Blume–Capel model on the garnet lattice, with J₁, J₂, J₃ and D

The infinite garnet lattice has sites (0,2,−3), (−1,0,−2), (3,0,−2), (0,−2,−1), (2,−3,0), (−2,−1,0), (2,1,0), (−2,3,0), (0,2,1), (−3,0,2), (1,0,2), (0,−2,3), repeated with periods (4,4,4), (4,−4,4) and (−4,4,4), with metric R² = x² + y² + z². Each site has a spin S = 0 or ±1, and H = Σ J SᵢSⱼ + Σ D Sᵢ², counting each pair once, with couplings labelled by symmetry class.

class | R² | example | pairs per site
1 | 6 | (2,1,0) to (0,2,1) | 2
2 | 14 | (−2,−1,0) to (0,2,1) | 4
3 | 16 | (2,−3,0) to (2,1,0) | 1

Bound the ground-state energy per site, E₀, for (J₁, J₂, J₃, D) = (3, −1, 1, 4), (3, 1, −1, 3) and (20, 2, 9, 25).

With spatial averages Q = ⟨S²⟩ and C = ⟨SᵢSⱼ⟩, the energy per site is E = 2J₁C₁ + 4J₂C₂ + J₃C₃ + DQ. An inequality that holds in every state of a small cluster can be averaged over all the cluster's symmetry images. That makes it a linear constraint on these moments in any configuration, periodic or not. Below, a, b, c, … are the values on a cluster's sites, in order, and brackets give the classes of their pairs. Each step adds a constraint that the last optimum violates, and minimizes E again. The steps were picked from a wider search, with the final certificate known.

For (3, −1, 1, 4), E = 4Q + 6C₁ − 4C₂ + C₃. Term by term, E ≥ −11 at the moments (Q, C₁, C₂, C₃) = (0, −1, 1, −1).
On the pair a (−2,−1,0), b (0,2,1) [in class 2], the integer N = a−b has ⟨N⟩ = 0 and ⟨N²⟩ = 2Q − 2C₂, so N(N−1) ≥ 0 gives L₁ = Q − C₂ ≥ 0. It was −1 at the last optimum; now linear programming gives E ≥ −7 at (0, −1, 0, −1).
On (2,−3,0), (2,1,0) [in class 3], a² + b² + 2ab ≥ 0 in all 3² states, so L₂ = Q + C₃ ≥ 0. It was −1, but (1, −1, 1, −1) still reaches −7.
On the triangle a (−2,−1,0), b (0,2,1), c (1,0,2) [bc in class 1; ab, ac in 2], (b+c−2a)(b+c−2a−1) ≥ 0 gives L₃ = 3Q + C₁ − 4C₂ ≥ 0. It was −2; now E ≥ −5 at (0, −1, −1/4, 0).
On (2,1,0), (0,2,1) [in class 1], a² + b² + 2ab ≥ 0 in all 3² states, so L₄ = Q + C₁ ≥ 0. It was −1, but (1, −1, 1/2, −1) still reaches −5.
On (2,1,0), (0,2,1), (1,0,2) [all pairs in class 1], ab + ac + bc ≥ −1 in all 3³ states, so L₅ = 1 + 3C₁ ≥ 0. It was −2; now E ≥ −5/3 at (1/3, −1/3, 1/6, −1/3).
On the sites of L₃, a² + c² − ab − 2ac + bc ≥ 0 in all 3³ states, so L₆ = 2Q + C₁ − 3C₂ ≥ 0. It was −1/6; now E ≥ −13/9 at (1/3, −1/3, 1/9, −1/3).
On the sites of L₅, a² + b² + c² + 2ab + 2ac + 2bc ≥ 0 in all 3³ states, so L₇ = Q + 2C₁ ≥ 0. It was −1/3; now E ≥ −4/3 at (2/3, −1/3, 1/3, −2/3).
The certificate is E + 4/3 = L₂ + (4/3)L₅ + (4/3)L₆ + (1/3)L₇, in which no term is negative. From above, a search of periodic cells suggests S = −1 where 3x + y ≡ 5, 7 mod 8; S = +1 for 1, 3; otherwise S = 0 (12-site cell). Per cell SᵢSⱼ sums to −8 over 24, 16 over 48 and −8 over 12 pairs, which matches the optimum, so E₀ = −4/3.
Relative to the ordering energy (a uniformly random configuration’s energy minus this one’s), 8/3 + 4/3 = 4, the gap went 242%, 142%, 142%, 92%, 92%, 8.3%, 2.8%, 0, and dropping one constraint reopens it to 8.3% (L₂), 17% (L₅), 8.3% (L₆) or 2.8% (L₇). For general couplings the multipliers are J₃ on L₂, (2J₁ − 4J₂ + 2J₃ − 2D)/3 on L₅, −4J₂/3 on L₆ and (8J₂ − 3J₃ + 3D)/3 on L₇. Varying J₂ alone, the proof holds for −9/8 ≤ J₂ ≤ 0. Above 0 the structure is beaten by S = 0 everywhere, with moments (0, 0, 0, 0).

For (3, 1, −1, 3), E = 3Q + 6C₁ + 4C₂ − C₃. With L₁ to L₇, E ≥ −5 at (0, 0, −1, 1).
On the sites of L₂, (a−b)(a−b−1) ≥ 0 gives L₈ = Q − C₃ ≥ 0. It was −1; now E ≥ −14/3 at (2/3, −1/3, −1, 2/3).
On the sites of L₃, ab + ac + bc ≥ −1 in all 3³ states, so L₉ = 1 + C₁ + 2C₂ ≥ 0. It was −4/3; now E ≥ −2 at (0, 0, −1/2, 0).
The certificate is E + 2 = 2L₇ + L₈ + 2L₉. Take S = −1 where x ≡ 1, 3 mod 4; S = +1 for 0; otherwise S = 0 (12-site cell). Per cell SᵢSⱼ sums to −8 over 24, −16 over 48 and 8 over 12 pairs, and the moments are (2/3, −1/3, −1/3, 2/3), so E₀ = −2.
Relative to the ordering energy, 2 + 2 = 4, the gap went 75%, 67%, 0, and dropping one constraint reopens it to 17% (L₇), 25% (L₈) or 67% (L₉).

For (20, 2, 9, 25), E = 25Q + 40C₁ + 8C₂ + 9C₃. With L₁ to L₉, E ≥ −16/3 at (2/3, −1/3, −1/3, −2/3).
On a (−2,−1,0), b (2,1,0), c (−2,3,0), d (0,2,1), e (−3,0,2), f (1,0,2), add these lines, whose means follow the arrows:
  2(a² + c² + e²) + d² + f² → 8Q
  2(ae + cd + df) + bd + bf → 8C₁
  2(ad + ce + de) → 6C₂
  4ac + 2ef → 6C₃
Over 3⁶ states the least sum is 0, so L₁₀ = 4Q + 4C₁ + 3C₂ + 3C₃ ≥ 0. It was −5/3; now E ≥ −8/9 at (2/3, −1/3, 2/9, −2/3).
On a (−2,−1,0), b (2,1,0), c (−2,3,0), d (−4,−2,1), e (0,2,1), f (−3,0,2), g (1,0,2), k (−1,4,2), add:
  2(a² + c² + f² + g²) + e² → 9Q
  3af + 2(ce + eg) + ad + be + bg + ck + df + ek → 13C₁
  ae + ag + cf + ef → 4C₂
  3(ac + fg) → 6C₃
Over 3⁸ states the least sum is −1, so L₁₁ = 1 + 9Q + 13C₁ + 4C₂ + 6C₃ ≥ 0. It was −4/9; now E ≥ −2/3 at (2/3, −1/3, 0, −4/9).
On a cluster of 7 sites, optimized weights (not listed), checked on all 3⁷ states, give L₁₂ = 30Q + 37C₁ + 23C₂ + 18C₃ ≥ 0. It was −1/3; now E ≥ −11/17 at (10/17, −5/17, 1/17, −23/51).
The certificate is E + 11/17 = 12L₇ + (23/17)L₁₀ + (11/17)L₁₁ + (1/17)L₁₂. Take S = −1 at (0,−2,−5), (−2,1,−4), (2,3,−4), (3,0,−2), (5,4,−2), (−2,−1,0), (2,5,0), (0,2,1), (4,2,3), (2,−1,4), (−2,5,4), (−1,0,6), (1,4,6), (2,1,8), (−2,3,8), (4,−2,9); S = +1 at (4,2,−5), (2,−1,−4), (−2,5,−4), (−1,0,−2), (1,4,−2), (2,1,0), (−2,3,0), (4,−2,1), (0,−2,3), (−2,1,4), (2,3,4), (3,0,6), (5,4,6), (−2,−1,8), (2,5,8), (0,2,9); otherwise S = 0, with periods (8,0,0), (0,8,0), (0,0,16) (48-site cell). Per cell SᵢSⱼ sums to −32 over 96, 16 over 192 and −24 over 48 pairs, and the moments are (2/3, −1/3, 1/12, −1/2), so −11/17 ≤ E₀ ≤ −1/2. The gap, (23/17)·(1/12) + (1/17)·(7/12) = 5/34, comes from L₁₀ = 1/12 and L₁₂ = 7/12. The search did not close it.
Relative to the ordering energy, 50/3 + 1/2 = 103/6, the gap went 28%, 2.3%, 0.97%, 0.86%, and dropping one constraint widens it to 22% (L₇), 1.4% (L₁₀), 2.3% (L₁₁) or 0.97% (L₁₂). The simpler choice of S = −1 where 3x + y ≡ 5, 7 mod 8; S = +1 for 1, 3; otherwise S = 0 (12-site cell) has moments (2/3, −1/3, 1/3, −2/3), so the certificate's nonzero terms are L₁₀ = 1/3 and L₁₂ = 10/3, and it lies (23/17)·(1/3) + (1/17)·(10/3) = 11/17 above the lower bound.

The searches whose results were kept took 0.4 s.